Temple and Schur bounds for Cu₄ as a cubane

All 4 sites are Cu²⁺ (s = 1/2). H = Σ J Sᵢ·Sⱼ over 6 bonds (model values, cm⁻¹):
J = 40 on 1–3
J = 35 on 1–2
J = 30 on 1–4, 2–4, 3–4
J = 20 on 2–3
Bound E(S), the lowest energy of total spin S, and find the ground state's spin.

Bounds are rounded outwards (lower ones down, upper ones up), and the terms of Schur's sum are rounded up. Errors and differences come from the printed numbers.

With S(…) summing spins, H is H₀ = 20 S₂·S₃ + 35 S₁·S(2,3) + 30 S(1,2,3)·S₄ plus V = 5 S₁·S₃. If S(2,3) and S(1,2,3) have spins a and b, H₀ has Kambe's levels ε = −7.5 a(a+1) + 2.5 b(b+1) + 15 S(S+1) − 39.375. Also 5 S₁·S₃ ≥ −5×(1/2)×(1/2 + 1) = −3.75.

By Weyl, a sector's nth level is at least its nth ε − 3.75; ρ is this bound for n = 2. Its first Kambe state has ⟨H⟩ = η ≥ E, where each bond of V adds J × projection factors × the dot product of the groups it joins. V's squared elements w to other states follow from 6j symbols, and only nonzero ones are listed. Temple gives E ≥ η − Σw/(ρ − η) if η < ρ. The Schur complement gives E ≥ L if L < ρ and Σ w/(ε − 3.75 − L) ≤ η − L.

S = 1, 3 multiplets: (a, b) = (1, 1/2) at ε = −22.5, (1, 3/2) at −15, (0, 1/2) at −7.5.
  η = −22.5 + 5×(1/2)×(−1) = −25, and ρ = −18.75.
  To (0, 1/2) at −7.5: w = 5²×3/16 = 4.6875
  Temple: E ≥ −25 − 4.6875/6.25 ≥ −25.750.
  Schur: L = −25.333 works, as 4.6875/14.083 ≤ 0.3329 ≤ 0.333.

S = 0, 2 multiplets: (a, b) = (1, 1/2) at ε = −52.5, (0, 1/2) at −37.5.
  η = −52.5 + 5×(1/2)×(−1) = −55, and ρ = −41.25.
  To (0, 1/2) at −37.5: w = 5²×3/16 = 4.6875
  Temple: E ≥ −55 − 4.6875/13.75 ≥ −55.341.
  Schur: L = −55.333 works, as 4.6875/14.083 ≤ 0.3329 ≤ 0.333.

Diagonalization certifies −25.2639 ≤ E(1) ≤ −25.2638. Errors from that upper end, relative to η − E ≈ −25 + 25.2638 = 0.2638, with Schur and Ritz keeping the lowest Kambe states exactly:
  Weyl: ≥ −26.25 (374%)
  Temple: ≥ −25.750 (184%)
  1 to 2 states: ≥ −25.333 (26%), ≤ −25 (100%)
Second-order perturbation theory, −25 − 4.6875/15 ≈ −25.313, is too low by 19% of η − E.

For other spins Weyl gives E(2) ≥ 41.25 from (1, 3/2). So S = 0 is lowest, by between −25.2639 + 55 = 29.7361 and −25.2638 + 55.333 = 30.0692 cm⁻¹.